# A lower bound that keeps the on-site repulsion, by freezing one spin at a time: H₆²⁺ on a square lattice with spacing 0.85 Å

H₆²⁺, on the sites (0,0), (0,1), (1,0), (1,1), (2,1), (3,1) of a square lattice with spacing 0.85 Å. We keep all 4 electrons, in 6 atom-centred combinations of RHF/STO-6G orbitals. They are 1 = s(H1), 2 = s(H2), 3 = s(H3), 4 = s(H4), 5 = s(H5), 6 = s(H6). Only the Coulomb integrals (pp|qq) are kept, and the mean field of the others is included in h.

H = Σ h_pq E_pq + ½ Σ (pq|rs) (E_pq E_rs − δ_qr E_ps), where E_pq = a†_p↑ a_q↑ + a†_p↓ a_q↓. It is defined by these rounded integrals, in units of 10 millihartree, with h_pq = h_qp and (pq|rs) = (qp|rs) = (rs|pq). Any others are zero.
h11 = −214, h22 = −219, h33 = −240, h44 = −252, h55 = −231, h66 = −181, h12 = −33, h13 = −35, h14 = 2, h15 = 5, h16 = −1, h23 = 4, h24 = −40, h25 = 10, h26 = −2, h34 = −32, h35 = −10, h45 = −39, h46 = 10, h56 = −37
(11|11) = 91, (11|22) = 49, (11|33) = 49, (11|44) = 38, (11|55) = 26, (11|66) = 18, (22|22) = 92, (22|33) = 36, (22|44) = 52, (22|55) = 29, (22|66) = 19, (33|33) = 92, (33|44) = 50, (33|55) = 41, (33|66) = 27, (44|44) = 101, (44|55) = 55, (44|66) = 29, (55|55) = 97, (55|66) = 51, (66|66) = 85

Proved bounds are rounded outwards, gaps and percentages come from the printed bounds, and a number after “at most” is rounded up. Means, estimates and other approximate numbers below are rounded one at a time, so a list of them can miss its exact total in the last digit, and one that shows as zero may just be small.

The aim is to bound the lowest energy E of 4 electrons from below, by an argument whose matrices have only one row for each orbital. Write n1 = E_11, T12 = E_12 + E_21 and so on, and |A|² = A†A.

## A trial state

For an upper bound use a Gutzwiller state ψ. Start from the determinant with these molecular orbitals, given as unnormalized combinations of orbitals 1 to 6:
two electrons in each of (50, 47, 42, 36, −3, −11) and (−14, −7, 12, 30, 50, 33)
Expand it in occupations of the original orbitals, and multiply each term by g_p for every doubly occupied p, with g = (0.8, 0.75, 0.75, 0.85, 0.9, 0.65).
Summing exactly over its 225 determinants gives, for the occupations and the main hops,
⟨n1⟩ ≈ 0.71, ⟨n2⟩ ≈ 0.58, ⟨n3⟩ ≈ 0.51, ⟨n4⟩ ≈ 0.70, ⟨n5⟩ ≈ 1.04, ⟨n6⟩ ≈ 0.46, ⟨T12⟩ ≈ 1.24, ⟨T13⟩ ≈ 0.91, ⟨T15⟩ ≈ −0.67, ⟨T24⟩ ≈ 0.67, ⟨T25⟩ ≈ −0.38, ⟨T34⟩ ≈ 1.05, ⟨T35⟩ ≈ 0.41, ⟨T45⟩ ≈ 1.17, ⟨T46⟩ ≈ 0.58, ⟨T56⟩ ≈ 1.33
The one-electron part of H has the mean −1128.299 and the repulsion 259.726, both rounded up, so E ≤ −868.57.

## Dropping the fluctuations

Measure the charges from round values near their means, δn = n − (0.7, 0.6, 0.5, 0.7, 1, 0.5), and let W = ½ Σ (pp|qq) δn_p δn_q, summed over all p and q. Then
H − W = −389.715 − 80.3 n1 − 82.6 n2 − 94.6 n3 − 79.5 n4 − 62.4 n5 − 72.2 n6 − 33 T12 − 35 T13 + 2 T14 + 5 T15 − T16 + 4 T23 − 40 T24 + 10 T25 − 2 T26 − 32 T34 − 10 T35 − 39 T45 + 10 T46 − 37 T56
Call the matrix of this one-electron operator F. Its eigenvalues, rounded down and checked exactly, are −155.68, −113.39, −94.94, −83.78, −29.21 and 5.36. The Coulomb matrix (pp|qq) is positive definite, so dropping W and filling the lowest levels gives Onsager's bound, E ≥ −389.715 − 2·155.68 − 2·113.39 = −927.855.

That is about 59.29 below the upper bound, and ⟨W⟩ in ψ accounts for 55.19 of it, because hopping keeps the charges fluctuating:
⟨δn1²⟩ ≈ 0.40, ⟨δn2²⟩ ≈ 0.36, ⟨δn3²⟩ ≈ 0.33, ⟨δn4²⟩ ≈ 0.41, ⟨δn5²⟩ ≈ 0.45, ⟨δn6²⟩ ≈ 0.31

## How much on-site repulsion can be kept

The next argument can handle on-site terms ½ u_p δn_p², so take as much of them out of W as leaves the rest a sum of squares. Then Σ u_p c_p² can't exceed Σ (pp|qq) c_p c_q for any charges c that add up to zero. The tightest limits from moving one charge between two orbitals, along with the tightest for each orbital, are
u1 + u2 ≤ 85, u1 + u3 ≤ 85, u2 + u4 ≤ 89, u4 + u5 ≤ 88, u5 + u6 ≤ 80
W is smallest on a pattern of charges near c = (2, −3, −2, 4, −3, 2), which gives the limit 4 u1 + 9 u2 + 4 u3 + 16 u4 + 9 u5 + 4 u6 ≤ 1335.
Each unit of u_p gains about ½ ⟨δn_p²⟩, and the estimates here use unrounded values. Equal values can go up to about 29.0, for an estimated gain of 32.7. By this estimate, it is better to spend where the fluctuation is largest for its coefficient in these limits. Within the limits from every possible c, we maximize a weighted sum of the √(u_p + ū), where ū is the limit for equal values. We try weighting by the fluctuations, and then by how fast each u_p raises the next argument's bound, and keep the u with the higher bound. Tuning numerically gives
u = (32, 27, 34, 20, 32, 35), with an estimated gain of 33.5.
With these values, the rest of W is smallest on a pattern of charges near c = (−1, 1, 1, −1, 1, −1), which gives the limit u1 + u2 + u3 + u4 + u5 + u6 ≤ 184.
The δn add up to zero, so eliminate δn6 from W′ = W − ½ Σ u_p δn_p² and complete the square in each of the others in turn. The weights are about 37, 12, 6.3, 4.2 and 0.73, all positive, so W′ ≥ 0, and dropping it leaves a Hubbard model.

## Freezing one spin at a time

Let z_p = n_p − 1 and s_pσ = 2 a†_pσ a_pσ − 1, which is ±1. Then ½ u_p z_p² = Δ_p (1 + s_p↑ s_p↓), with Δ = u/4. Following Langer and Mattis, give half of this interaction to each spin. The up electrons then move in a potential ±Δ_p that the down electrons set:
K↑ = Σ M_pq (a†_p↑ a_q↑ − ½ δ_pq), with M_pq = f_pq + δ_pq Δ_p s_p↓,
and likewise for K↓. Off the diagonal, f = F. On it, f_pp = F_pp − u_p z̄_p − μ − v_p, where z̄ = z − δn is roughly the mean of z, and μ is a chemical potential, which is tuned, and usually puts zero between the filled and empty eigenvalues of f, or near a half-filled one. The terms v_p z_p are held back to cancel ones that the squares will produce, so v is adjusted to match those, both before and after the squares are rounded. Take
Δ = (8, 6.75, 8.5, 5, 8, 8.75)
z̄ = (−0.3, −0.4, −0.5, −0.3, 0, −0.5)
μ = −100
v = (2.3, 2.9, 4, 1.3, 0.9, 5.6)
Then f has the diagonal (27, 25.3, 18.4, 25.2, 36.7, 39.7). The constant gains tr F + Σ Δ + ½ Σ u z̄² + μ Σ z, and becomes −389.715 − 471.6 + 45 + 13.125 + 200 = −603.19. So
H ≥ K↑ + K↓ − 603.19 + 2.3 z1 + 2.9 z2 + 4 z3 + 1.3 z4 + 0.9 z5 + 5.6 z6

For two vectors χ and φ, let C = Σ χ_p a_p↑ and B = Σ (Mφ)_p a_p↑. The s_p↓ commute with every a_q↑, so B†B + BB† is just |Mφ|², and the terms with six fermion operators cancel between these two squares:
|wC + B|² + |wC† − B†|² = w² |χ|² + |Mφ|² + w ([C†, B] + [B†, C])
If the χ and φ run over dual bases, the commutators add up to 4K↑. Since s² = 1, |Mφ|² = φ·Qφ + 2 Σ Δ_p φ_p (fφ)_p s_p↓, where Q = f² + Δ². So, dividing by 4w and adding the two spins,
K↑ + K↓ ≥ −Σ (w |χ|² + φ·Qφ/w)/2 − Σ r_p z_p, with r_p = Δ_p Σ φ_p (fφ)_p/w,
where the unlabelled sums run over the basis, and each member has its own w > 0. Call the first sum the cost. The lower triangle of Q, rounded, is
1: 3137
2: −1894, 3495
3: −1835, 2510, 2776
4: 2339, −2624, −1235, 4909
5: 298, 2049, 562, −2854, 4526
6: −166, −867, 77, 2170, −3242, 3127

## Choosing the basis

The simplest choice makes χ = φ each orbital in turn, with w = √Q_pp. The cost is then about 56.0 + 59.1 + 52.7 + 70.1 + 67.3 + 55.9 = 361.1, which would give about −964.3 if the terms in z still cancelled. That wastes the off-diagonal part of Q. Replacing the basis vector φ⁽ᵏ⁾ by φ⁽ᵏ⁾ − x φ⁽ʲ⁾, and χ⁽ʲ⁾ by χ⁽ʲ⁾ + x χ⁽ᵏ⁾, keeps the bases dual. To second order it is best at x = Q_jk/(w_j (w_j + w_k)), where it gains Q_jk²/(2 w_j w_k (w_j + w_k)). These are the pairs with a Q_jk that is not rounded to zero, or the twelve largest if there are more, worked out from the unrounded Q.

| j, k | x | estimated gain |
| --- | --- | --- |
| 1, 2 | −0.29 | 4.70 |
| 1, 3 | −0.30 | 5.25 |
| 1, 4 | 0.33 | 5.53 |
| 2, 3 | 0.38 | 9.04 |
| 2, 4 | −0.34 | 6.43 |
| 2, 5 | 0.27 | 4.18 |
| 2, 6 | −0.13 | 0.99 |
| 3, 4 | −0.19 | 1.68 |
| 3, 5 | 0.09 | 0.37 |
| 4, 5 | −0.30 | 6.29 |
| 4, 6 | 0.25 | 4.77 |
| 5, 6 | −0.39 | 11.34 |

No basis can bring the cost below the trace of √Q, which is about 293.0. That is reached when Σ w χχᵀ = √Q, so take the χ from completing squares in √Q, which to first order gives the x above. We choose the basis before the last adjustment of v, and so with a Q slightly different from the one shown. The dual vectors φ form a triangular matrix. Round it to one decimal, move entries below its diagonal by 0.1 where that lowers the cost, and drop those that gain almost nothing. The χ are then the exact duals of the φ, and are shown rounded. Each w is near √(φ·Qφ/|χ|²), and each cost (w |χ|² + φ·Qφ/w)/2 is rounded up.

| φ | χ | φ·Qφ | w | cost |
| --- | --- | --- | --- | --- |
| (1, 0, 0, 0, 0, 0) | (1, −0.3, −0.35, 0.415, 0.214, −0.077) | 3137 | 47 | 67.13 |
| (0.3, 1, 0, 0, 0, 0) | (0, 1, 0.5, −0.25, 0.5, −0.025) | 2640.6 | 41 | 64.25 |
| (0.2, −0.5, 1, 0, 0, 0) | (0, 0, 1, 0.3, −0.12, 0.102) | 910 | 29 | 31.86 |
| (−0.4, 0.4, −0.3, 1, 0, 0) | (0, 0, 0, 1, −0.4, 0.34) | 2554 | 45 | 57.08 |
| (−0.5, −0.4, 0, 0.4, 1, 0) | (0, 0, 0, 0, 1, −0.6) | 1581.1 | 34 | 46.38 |
| (−0.1, −0.3, 0, −0.1, 0.6, 1) | (0, 0, 0, 0, 0, 1) | 725 | 27 | 26.93 |

They give r ≈ (2.32, 2.93, 4.00, 1.26, 0.84, 5.57). Since |z_p| ≤ 1, what is left of Σ (v_p − r_p) z_p is at least −0.18. Hence
E ≥ −603.19 − 67.13 − 64.25 − 31.86 − 57.08 − 46.38 − 26.93 − 0.18 = −897
which closes 52% of the gap between Onsager's bound and the upper bound.

## Where the slack is

The lower bound is at most 28.43 below the upper bound. Evaluating each nonnegative part in ψ shows where that slack lies.

| part | slack |
| --- | --- |
| W′, the repulsion that was dropped | 21.65 |
| the squares of the first row | 0.59 |
| the squares of the second row | 0.63 |
| the squares of the third row | 1.47 |
| the squares of the fourth row | 1.10 |
| the squares of the fifth row | 1.03 |
| the squares of the sixth row | 1.75 |
| rounding, and the leftover terms in z | 0.20 |
| rounding of the total and of the rows above | 0.01 |

## Result

So −897.00 ≤ E ≤ −868.57 is proved for this Hamiltonian. The window is 28.43 wide (about 284 millihartree). Diagonalizing in floating point gives E ≈ −870.64, which isn't part of the proof.

# The same method for H₆²⁺ on a square lattice with spacing 1.85 Å

H₆²⁺, on the sites (0,0), (0,1), (1,0), (1,1), (2,1), (3,1) of a square lattice with spacing 1.85 Å. We keep all 4 electrons, in 6 atom-centred combinations of RHF/STO-6G orbitals. They are 1 = s(H1), 2 = s(H2), 3 = s(H3), 4 = s(H4), 5 = s(H5), 6 = s(H6). Only the Coulomb integrals (pp|qq) are kept, and the mean field of the others is included in h.

H = Σ h_pq E_pq + ½ Σ (pq|rs) (E_pq E_rs − δ_qr E_ps), where E_pq = a†_p↑ a_q↑ + a†_p↓ a_q↓. It is defined by these rounded integrals, in units of 10 millihartree, with h_pq = h_qp and (pq|rs) = (qp|rs) = (rs|pq). Any others are zero.
h11 = −145, h22 = −147, h33 = −156, h44 = −166, h55 = −151, h66 = −121, h12 = −7, h13 = −7, h14 = −1, h24 = −7, h25 = 1, h34 = −7, h35 = −1, h45 = −7, h46 = 1, h56 = −7
(11|11) = 79, (11|22) = 28, (11|33) = 28, (11|44) = 20, (11|55) = 13, (11|66) = 9, (22|22) = 79, (22|33) = 20, (22|44) = 28, (22|55) = 14, (22|66) = 10, (33|33) = 79, (33|44) = 28, (33|55) = 20, (33|66) = 13, (44|44) = 80, (44|55) = 28, (44|66) = 14, (55|55) = 79, (55|66) = 28, (66|66) = 78

The aim is to bound the lowest energy E of 4 electrons from below, by an argument whose matrices have only one row for each orbital.

## A trial state

For an upper bound use a Gutzwiller state ψ. Start from the determinant with these molecular orbitals, given as unnormalized combinations of orbitals 1 to 6:
two electrons in each of (15, 17, 20, 7, −2, −2) and (−3, −1, 0, 20, 15, 9)
Expand it in occupations of the original orbitals, and multiply each term by g_p for every doubly occupied p, with g = (0.55, 0.2, 0.2, 0.2, 0.5, 0.25).
Summing exactly over its 225 determinants gives, for the occupations and the main hops,
⟨n1⟩ ≈ 0.60, ⟨n2⟩ ≈ 0.63, ⟨n3⟩ ≈ 0.73, ⟨n4⟩ ≈ 0.88, ⟨n5⟩ ≈ 0.81, ⟨n6⟩ ≈ 0.35, ⟨T12⟩ ≈ 1.02, ⟨T13⟩ ≈ 1.01, ⟨T24⟩ ≈ 0.23, ⟨T34⟩ ≈ 0.29, ⟨T45⟩ ≈ 1.05, ⟨T56⟩ ≈ 0.96
The one-electron part of H has the mean −635.448 and the repulsion 133.372, both rounded up, so E ≤ −502.07.

## Dropping the fluctuations

Measure the charges from round values near their means, δn = n − (0.6, 0.6, 0.7, 0.9, 0.8, 0.4), and let W = ½ Σ (pp|qq) δn_p δn_q, summed over all p and q. Then
H − W = −252.035 − 68.7 n1 − 67.9 n2 − 65 n3 − 57.6 n4 − 60.7 n5 − 73.3 n6 − 7 T12 − 7 T13 − T14 − 7 T24 + T25 − 7 T34 − T35 − 7 T45 + T46 − 7 T56
Its eigenvalues, rounded down and checked exactly, are −80.57, −76.54, −66.75, −65.03, −57.29 and −47.05. The Coulomb matrix (pp|qq) is positive definite, so dropping W and filling the lowest levels gives Onsager's bound, E ≥ −252.035 − 2·80.57 − 2·76.54 = −566.255.

That is about 64.19 below the upper bound, and ⟨W⟩ in ψ accounts for 38.15 of it, because hopping keeps the charges fluctuating:
⟨δn1²⟩ ≈ 0.30, ⟨δn2²⟩ ≈ 0.24, ⟨δn3²⟩ ≈ 0.22, ⟨δn4²⟩ ≈ 0.16, ⟨δn5²⟩ ≈ 0.25, ⟨δn6²⟩ ≈ 0.23

## How much on-site repulsion can be kept

The next argument can handle on-site terms ½ u_p δn_p², so take as much of them out of W as leaves the rest a sum of squares. Then Σ u_p c_p² can't exceed Σ (pp|qq) c_p c_q for any charges c that add up to zero. The tightest limits from moving one charge between two orbitals, along with the tightest for each orbital, are
u1 + u2 ≤ 102, u1 + u3 ≤ 102, u2 + u4 ≤ 103, u3 + u4 ≤ 103, u5 + u6 ≤ 101
W is smallest on a pattern of charges near c = (2, −2, −2, 3, −2, 1), which gives the limit 4 u1 + 4 u2 + 4 u3 + 9 u4 + 4 u5 + u6 ≤ 1090.
Equal values can go up to about 41.8, for an estimated gain of 29.3. Tuning numerically gives
u = (42, 46, 48, 26, 45, 49), with an estimated gain of 30.5.
With these values, the rest of W is smallest on a pattern of charges near c = (1, −1, −1, 1, −1, 1), which gives the limit u1 + u2 + u3 + u4 + u5 + u6 ≤ 260.
The δn add up to zero, so eliminate δn6 from W′ = W − ½ Σ u_p δn_p² and complete the square in each of the others in turn. The weights are about 24, 6.0, 4.1, 4.0 and 0.87, all positive, so W′ ≥ 0, and dropping it leaves a Hubbard model.

## Freezing one spin at a time

Take
Δ = (10.5, 11.5, 12, 6.5, 11.25, 12.25)
z̄ = (−0.4, −0.4, −0.3, −0.1, −0.2, −0.6)
μ = −65
v = (4.7, 5.4, 5.1, 2.4, 4.6, 7.9)
Then f has the diagonal (8.4, 10.1, 9.3, 7.6, 8.7, 13.2). The constant gains tr F + Σ Δ + ½ Σ u z̄² + μ Σ z, and becomes −252.035 − 393.2 + 64 + 19.05 + 130 = −432.185. So
H ≥ K↑ + K↓ − 432.185 + 4.7 z1 + 5.4 z2 + 5.1 z3 + 2.4 z4 + 4.6 z5 + 7.9 z6

The lower triangle of Q, rounded, is
1: 280
2: −123, 333
3: −117, 97, 329
4: 82, −124, −104, 249
5: 7, 68, 31, −121, 302
6: −1, −14, 0, 70, −160, 374

## Choosing the basis

The simplest choice makes χ = φ each orbital in turn, with w = √Q_pp. The cost is then about 16.7 + 18.3 + 18.2 + 15.8 + 17.4 + 19.3 = 105.7, which would give about −537.9 if the terms in z still cancelled. That wastes the off-diagonal part of Q. These are the pairs with a Q_jk that is not rounded to zero, or the twelve largest if there are more, worked out from the unrounded Q.

| j, k | x | estimated gain |
| --- | --- | --- |
| 1, 2 | −0.21 | 0.70 |
| 1, 3 | −0.20 | 0.65 |
| 1, 4 | 0.15 | 0.39 |
| 2, 3 | 0.15 | 0.39 |
| 2, 4 | −0.20 | 0.78 |
| 2, 5 | 0.10 | 0.20 |
| 2, 6 | −0.02 | 0.01 |
| 3, 4 | −0.17 | 0.56 |
| 3, 5 | 0.05 | 0.04 |
| 4, 5 | −0.23 | 0.81 |
| 4, 6 | 0.13 | 0.23 |
| 5, 6 | −0.25 | 1.04 |

No basis can bring the cost below the trace of √Q, which is about 100.5. That is reached when Σ w χχᵀ = √Q, so take the χ from completing squares in √Q, which to first order gives the x above.

| φ | χ | φ·Qφ | w | cost |
| --- | --- | --- | --- | --- |
| (1, 0, 0, 0, 0, 0) | (1, −0.2, −0.22, 0.162, 0.048, −0.018) | 280 | 16 | 17.69 |
| (0.2, 1, 0, 0, 0, 0) | (0, 1, 0.1, −0.21, 0.142, 0.036) | 295.5 | 17 | 17.84 |
| (0.2, −0.1, 1, 0, 0, 0) | (0, 0, 1, −0.1, 0.02, −0.02) | 282.8 | 17 | 16.91 |
| (−0.1, 0.2, 0.1, 1, 0, 0) | (0, 0, 0, 1, −0.2, 0.16) | 192.7 | 13 | 14.34 |
| (−0.1, −0.1, 0, 0.2, 1, 0) | (0, 0, 0, 0, 1, −0.3) | 254 | 15 | 16.65 |
| (0, −0.1, 0, −0.1, 0.3, 1) | (0, 0, 0, 0, 0, 1) | 300.7 | 17 | 17.35 |

They give r ≈ (4.63, 5.35, 5.08, 2.44, 4.65, 7.93). Since |z_p| ≤ 1, what is left of Σ (v_p − r_p) z_p is at least −0.26. Hence
E ≥ −432.185 − 17.69 − 17.84 − 16.91 − 14.34 − 16.65 − 17.35 − 0.26 = −533.225
which closes 51% of the gap between Onsager's bound and the upper bound.

## Where the slack is

The lower bound is at most 31.16 below the upper bound.

| part | slack |
| --- | --- |
| W′, the repulsion that was dropped | 7.61 |
| the squares of the first row | 3.61 |
| the squares of the second row | 4.20 |
| the squares of the third row | 3.94 |
| the squares of the fourth row | 3.26 |
| the squares of the fifth row | 2.50 |
| the squares of the sixth row | 5.76 |
| rounding, and the leftover terms in z | 0.26 |
| rounding of the total and of the rows above | 0.02 |

## Result

So, rounding outwards, −533.23 ≤ E ≤ −502.07 is proved for this Hamiltonian. The window is 31.16 wide (about 312 millihartree). Diagonalizing in floating point gives E ≈ −504.22, which isn't part of the proof.

# The same method for H₇⁻ on a cubic lattice with spacing 1.50 Å

H₇⁻, on the sites (0,1,0), (0,1,1), (1,0,1), (1,1,1), (2,0,1), (2,1,1), (3,1,1) of a cubic lattice with spacing 1.50 Å. We keep all 8 electrons, in 7 atom-centred combinations of RHF/STO-6G orbitals. They are 1 = s(H1), 2 = s(H2), 3 = s(H3), 4 = s(H4), 5 = s(H5), 6 = s(H6), 7 = s(H7). Only the Coulomb integrals (pp|qq) are kept, and the mean field of the others is included in h.

H = Σ h_pq E_pq + ½ Σ (pq|rs) (E_pq E_rs − δ_qr E_ps), where E_pq = a†_p↑ a_q↑ + a†_p↓ a_q↓. It is defined by these rounded integrals, in units of 5 millihartree, with h_pq = h_qp and (pq|rs) = (qp|rs) = (rs|pq). Any others are zero.
h11 = −332, h22 = −368, h33 = −396, h44 = −428, h55 = −383, h66 = −410, h77 = −322, h12 = −24, h13 = −2, h14 = −5, h23 = −5, h24 = −25, h25 = 1, h26 = 4, h27 = −1, h34 = −24, h35 = −25, h36 = −1, h37 = 2, h45 = −1, h46 = −27, h47 = 5, h56 = −24, h57 = −6, h67 = −25
(11|11) = 159, (11|22) = 67, (11|33) = 40, (11|44) = 49, (11|55) = 28, (11|66) = 31, (11|77) = 22, (22|22) = 163, (22|33) = 49, (22|44) = 68, (22|55) = 31, (22|66) = 35, (22|77) = 23, (33|33) = 163, (33|44) = 67, (33|55) = 67, (33|66) = 48, (33|77) = 31, (44|44) = 167, (44|55) = 48, (44|66) = 69, (44|77) = 35, (55|55) = 163, (55|66) = 68, (55|77) = 49, (66|66) = 166, (66|77) = 68, (77|77) = 159

The aim is to bound the lowest energy E of 8 electrons from below, by an argument whose matrices have only one row for each orbital.

## A trial state

For an upper bound use a Gutzwiller state ψ. Start from the determinant with these molecular orbitals, given as unnormalized combinations of orbitals 1 to 7:
two electrons in each of (−2, 8, 5, 20, −3, 9, −3), (1, −2, 16, −1, 20, 1, 0), (1, −1, −4, 0, 2, 9, 20) and (20, 9, 0, 0, 0, −2, 1)
Expand it in occupations of the original orbitals, and multiply each term by g_p for every doubly occupied p, with g = (0.25, 0.7, 0.5, 0.55, 0.4, 0.65, 0.3).
Summing exactly over its 1225 determinants gives, for the occupations and the main hops,
⟨n1⟩ ≈ 1.14, ⟨n2⟩ ≈ 1.08, ⟨n3⟩ ≈ 1.08, ⟨n4⟩ ≈ 1.32, ⟨n5⟩ ≈ 1.11, ⟨n6⟩ ≈ 1.06, ⟨n7⟩ ≈ 1.21, ⟨T12⟩ ≈ 1.30, ⟨T24⟩ ≈ 0.86, ⟨T34⟩ ≈ 0.52, ⟨T35⟩ ≈ 1.38, ⟨T46⟩ ≈ 1.08, ⟨T56⟩ ≈ 0.20, ⟨T67⟩ ≈ 1.24
The one-electron part of H has the mean −3186.42 and the repulsion 1487.94, both rounded up, so E ≤ −1698.48.

## Dropping the fluctuations

Measure the charges from round values near their means, δn = n − (1.1, 1.1, 1.1, 1.3, 1.1, 1.1, 1.2), and let W = ½ Σ (pp|qq) δn_p δn_q, summed over all p and q. Then
H − W = −2049.295 + 36.1 n1 + 46 n2 + 50.5 n3 + 78.7 n4 + 49.4 n5 + 61.1 n6 + 47.1 n7 − 24 T12 − 2 T13 − 5 T14 − 5 T23 − 25 T24 + T25 + 4 T26 − T27 − 24 T34 − 25 T35 − T36 + 2 T37 − T45 − 27 T46 + 5 T47 − 24 T56 − 6 T57 − 25 T67
Its eigenvalues, rounded down and checked exactly, are −1.47, 13.75, 35.4, 56, 70.37, 75.23 and 119.59. The Coulomb matrix (pp|qq) is positive definite, so dropping W and filling the lowest levels gives Onsager's bound, E ≥ −2049.295 − 2·1.47 + 2·13.75 + 2·35.4 + 2·56 = −1841.935.

That is about 143.46 below the upper bound, and ⟨W⟩ in ψ accounts for 93.40 of it, because hopping keeps the charges fluctuating:
⟨δn1²⟩ ≈ 0.20, ⟨δn2²⟩ ≈ 0.27, ⟨δn3²⟩ ≈ 0.23, ⟨δn4²⟩ ≈ 0.33, ⟨δn5²⟩ ≈ 0.22, ⟨δn6²⟩ ≈ 0.31, ⟨δn7²⟩ ≈ 0.23

## How much on-site repulsion can be kept

The next argument can handle on-site terms ½ u_p δn_p², so take as much of them out of W as leaves the rest a sum of squares. Then Σ u_p c_p² can't exceed Σ (pp|qq) c_p c_q for any charges c that add up to zero. The tightest limits from moving one charge between two orbitals, along with the tightest for each orbital, are
u1 + u2 ≤ 188, u2 + u4 ≤ 194, u3 + u5 ≤ 192, u4 + u6 ≤ 195, u5 + u6 ≤ 193, u6 + u7 ≤ 189
W is smallest on a pattern of charges near c = (0, 1, 2, −3, −2, 3, −1), which gives the limit u2 + 4 u3 + 9 u4 + 4 u5 + 9 u6 + u7 ≤ 2079.
Equal values can go up to about 74.0, for an estimated gain of 66.5. Tuning numerically gives
u = (104, 74, 72, 74, 88, 58, 112), with an estimated gain of 72.6.
With these values, the rest of W is smallest on a pattern of charges near c = (2, −2, −1, 1, 1, 0, −1), which gives the limit 4 u1 + 4 u2 + u3 + u4 + u5 + u7 ≤ 1078.
The δn add up to zero, so eliminate δn7 from W′ = W − ½ Σ u_p δn_p² and complete the square in each of the others in turn. The weights are about 29, 4.0, 28, 10, 1.9 and 2.0, all positive, so W′ ≥ 0, and dropping it leaves a Hubbard model.

## Freezing one spin at a time

Take
Δ = (26, 18.5, 18, 18.5, 22, 14.5, 28)
z̄ = (0.1, 0.1, 0.1, 0.3, 0.1, 0.1, 0.2)
μ = 59
v = (−11.3, −3.7, −3.6, −0.6, −4.1, 0, −11.4)
Then f has the diagonal (−22, −16.7, −12.1, −1.9, −14.3, −3.7, −22.9). The constant gains tr F + Σ Δ + ½ Σ u z̄² + μ Σ z, and becomes −2049.295 + 368.9 + 145.5 + 7.55 + 59 = −1468.345. So
H ≥ K↑ + K↓ − 1468.345 − 11.3 z1 − 3.7 z2 − 3.6 z3 − 0.6 z4 − 4.1 z5 − 11.4 z7

The lower triangle of Q, rounded, is
1: 1765
2: 1064, 1865
3: 308, 761, 1705
4: 768, 591, 533, 2327
5: 31, 29, 691, 1209, 1927
6: 41, 599, 1194, −26, 638, 2171
7: −5, −201, −10, 534, 767, 668, 1999

## Choosing the basis

The simplest choice makes χ = φ each orbital in turn, with w = √Q_pp. The cost is then about 42.0 + 43.2 + 41.3 + 48.2 + 43.9 + 46.6 + 44.7 = 309.9, which would give about −1778.2 if the terms in z still cancelled. That wastes the off-diagonal part of Q. These are the pairs with a Q_jk that is not rounded to zero, or the twelve largest if there are more, worked out from the unrounded Q.

| j, k | x | estimated gain |
| --- | --- | --- |
| 1, 2 | 0.30 | 3.66 |
| 1, 4 | 0.20 | 1.61 |
| 2, 3 | 0.21 | 1.92 |
| 2, 4 | 0.15 | 0.92 |
| 2, 6 | 0.15 | 0.99 |
| 3, 5 | 0.20 | 1.55 |
| 3, 6 | 0.33 | 4.21 |
| 4, 5 | 0.27 | 3.75 |
| 4, 7 | 0.12 | 0.71 |
| 5, 6 | 0.16 | 1.10 |
| 5, 7 | 0.20 | 1.69 |
| 6, 7 | 0.16 | 1.17 |

No basis can bring the cost below the trace of √Q, which is about 284.3. That is reached when Σ w χχᵀ = √Q, so take the χ from completing squares in √Q, which to first order gives the x above.

| φ | χ | φ·Qφ | w | cost |
| --- | --- | --- | --- | --- |
| (1, 0, 0, 0, 0, 0, 0) | (1, 0.3, 0.06, 0.236, −0.047, −0.003, 0) | 1765 | 39 | 45.09 |
| (−0.3, 1, 0, 0, 0, 0, 0) | (0, 1, 0.2, 0.12, −0.024, 0.151, −0.073) | 1386 | 36 | 38.75 |
| (0, −0.2, 1, 0, 0, 0, 0) | (0, 0, 1, 0.1, 0.23, 0.426, −0.029) | 1475.6 | 34 | 42.87 |
| (−0.2, −0.1, −0.1, 1, 0, 0, 0) | (0, 0, 0, 1, 0.3, −0.14, 0.188) | 1971.5 | 41 | 47.52 |
| (0.1, 0.1, −0.2, −0.3, 1, 0, 0) | (0, 0, 0, 0, 1, 0.2, 0.16) | 1212.5 | 34 | 35.95 |
| (0, −0.1, −0.4, 0.2, −0.2, 1, 0) | (0, 0, 0, 0, 0, 1, 0.3) | 1259 | 34 | 37.05 |
| (0, 0.1, 0.2, −0.2, −0.1, −0.3, 1) | (0, 0, 0, 0, 0, 0, 1) | 1422 | 38 | 37.72 |

They give r ≈ (−11.36, −3.73, −3.54, −0.67, −4.16, −0.01, −11.42). Since |z_p| ≤ 1, what is left of Σ (v_p − r_p) z_p is at least −0.31. Hence
E ≥ −1468.345 − 45.09 − 38.75 − 42.87 − 47.52 − 35.95 − 37.05 − 37.72 − 0.31 = −1753.605
which closes 62% of the gap between Onsager's bound and the upper bound.

## Where the slack is

The lower bound is at most 55.13 below the upper bound.

| part | slack |
| --- | --- |
| W′, the repulsion that was dropped | 20.76 |
| the squares of the first row | 4.29 |
| the squares of the second row | 3.30 |
| the squares of the third row | 2.45 |
| the squares of the fourth row | 8.26 |
| the squares of the fifth row | 5.25 |
| the squares of the sixth row | 5.11 |
| the squares of the seventh row | 5.31 |
| rounding, and the leftover terms in z | 0.39 |
| rounding of the total and of the rows above | 0.01 |

## Result

So, rounding outwards, −1753.61 ≤ E ≤ −1698.48 is proved for this Hamiltonian. The window is 55.13 wide (about 276 millihartree). Diagonalizing in floating point gives E ≈ −1702.51, which isn't part of the proof.